One qubit and two modes with transverse and rotating-wave coupling

With Pauli matrices X, Y, Z and untruncated oscillators a and b, in units of a's quantum,
H = 1.5Z + a†a + b†b + 0.8X(a + a†) + [(0.4X − 0.4iY)b† + h.c.].
Bound the ground energy E from below, by sums of squares and by constraints on the ground state's moments.

Bounds are rounded outwards (lower ones down, upper ones up). Gaps and percentages come from the printed numbers, unless stated otherwise.

H is real and commutes with Z(−1)^(a†a + b†b). A Ritz state with up to 10 quanta gives E ≤ −1.70369958, which is S ≈ 0.204 below the uncoupled level at −1.500. Dropping the squares A†A with A = 0.8X + a and A†A with A = 0.4X − 0.4iY + b leaves −0.96 + 1.18Z, so E ≥ −2.1400, a gap of 2.1 S.

Any other squares A†A may be dropped too, if what remains acts on the qubit alone. Letting A combine a, a†, b, b† and qubit operators of the same symmetry gives −1.7283, closing 94% of that gap. Further terms in A, the best pair first:
Za and Za†: −1.7079, 99% closed (in their place, the pair with Zb would reach about −1.7247).

Pruned and rounded, such a certificate is H = R + Σ Qᵢⱼvᵢ†vⱼ, with Q positive semidefinite and given by its lower triangle:
v = (X, iY, a, a†, b, b†),
Q = [0.966; −0.75, 0.632; 0.537, −0.249, 0.879; 0.263, −0.249, 0, 0.121; 0.436, −0.393, −0.01, 0.092, 0.989; −0.036, 0.007, −0.092, 0.01, 0, 0.011].
Expanding reproduces H's terms with oscillators, here up to adjoints:
Xa: 0.537 + 0.263 = 0.8
Xb: 0.436 − 0.036 = 0.4
iYb: 0.393 + 0.007 = 0.4
a†a: 0.879 + 0.121 = 1
b†b: 0.989 + 0.011 = 1
iYa: 0.249 − 0.249 = 0
ab: −0.092 + 0.092 = 0
b†a: −0.01 + 0.01 = 0
What remains is R = −1.73, so E ≥ −1.73. This short version closes 94% of the first gap.

Allowing every A that is linear in the oscillators is the same as minimizing ⟨H⟩ over moments of degree 2 with all ⟨A†A⟩ ≥ 0, and gives −1.7074. An eigenstate also has ⟨[H, O]⟩ = 0, which that optimum violates. Of the most violated cases, these four gain most, with shares from unrounded bounds:
[H, Xa] = −0.8 − Xa + 3iYa + 0.8(Zab − Zb†a) has the mean 0.017. Imposed alone, it closes 2.9% of what is left.
[H, iYa] = −0.8Z + 3Xa − iYa − 1.6(Za² + Za†a) − 0.8(Zab + Zb†a) has the mean 0.016. Imposed alone, it closes under 1% of what is left.
[H, Xb] = −0.4 − 0.4Z − Xb + 3iYb + 0.8(Zb² − Zb†b) has the mean 0.0057. Imposed alone, it closes under 1% of what is left.
[H, iYb] = −0.4 − 0.4Z + 3Xb − iYb − 1.6(Zab + Za†b) − 0.8(Zb² + Zb†b) has the mean 0.0066. Imposed alone, it closes under 1% of what is left.
A ground state has ⟨O†[H, O]⟩ ≥ 0 as well, since O cannot lower its energy. The cases that limit the fourth moments are
O = a²: ⟨1.6Xa†²a + 2a†²a²⟩ ≤ 0.
O = ab: ⟨0.4Xa†b†a − 0.4iYa†b†a + 0.8Xa†b†b + 2a†b†ab⟩ ≤ 0.
O = b²: ⟨0.8Xb†²b − 0.8iYb†²b + 2b†²b²⟩ ≤ 0.

In the table O runs over the products whose commutator fits the degree, and ⟨Oᵢ†[H, Oⱼ]⟩ is a positive matrix.
constraints | moments | lower bound | gap/S | time
degree 2: squares | 17 | −1.7074 | 0.018 | 10 ms
and [H, O] | 17 | −1.7052 | 0.0074 | 10 ms
and O†[H, O] | 17 | −1.7052 | 0.0074 | 20 ms
degree 4: squares alone | 75 | −1.7074 | 0.018 | 40 ms
and O†[H, O] for O = a², ab, b² | 75 | −1.703759 | 2.9e-4 | 30 ms
and [H, O] | 75 | −1.703723 | 1.1e-4 | 30 ms
and O†[H, O] | 75 | −1.70369962 | 2.0e-7 | 60 ms
Squares of degree 4 alone gain nothing, as their quartic terms cannot cancel. The solver's residuals are bounded with the ground state's ‖aᵏψ‖ ≤ 0.8ᵏ and ‖bᵏψ‖ ≤ 0.8ᵏ, which follow from taking those powers for O. Maximizing ⟨H⟩ under the last row's constraints gives E ≤ −1.7036990 with no trial state.

With ⟨H⟩ held below the Ritz bound, the sixth row encloses these moments of the equal mixture of ground states:
moment | first row's optimum (uncertified) | proved
⟨Z⟩ | −0.870 | [−0.8772, −0.8770]
⟨Xa⟩ | −0.316 | [−0.3008, −0.3006]
⟨Xb⟩ | −0.063 | [−0.0561, −0.0560]
⟨iYb⟩ | 0.001 | [−0.0002, −0.0001]
⟨a²⟩ | 0.253 | [0.2405, 0.2407]
⟨a†a⟩ | 0.138 | [0.1237, 0.1239]
⟨b†b⟩ | 0.016 | [0.0142, 0.0143]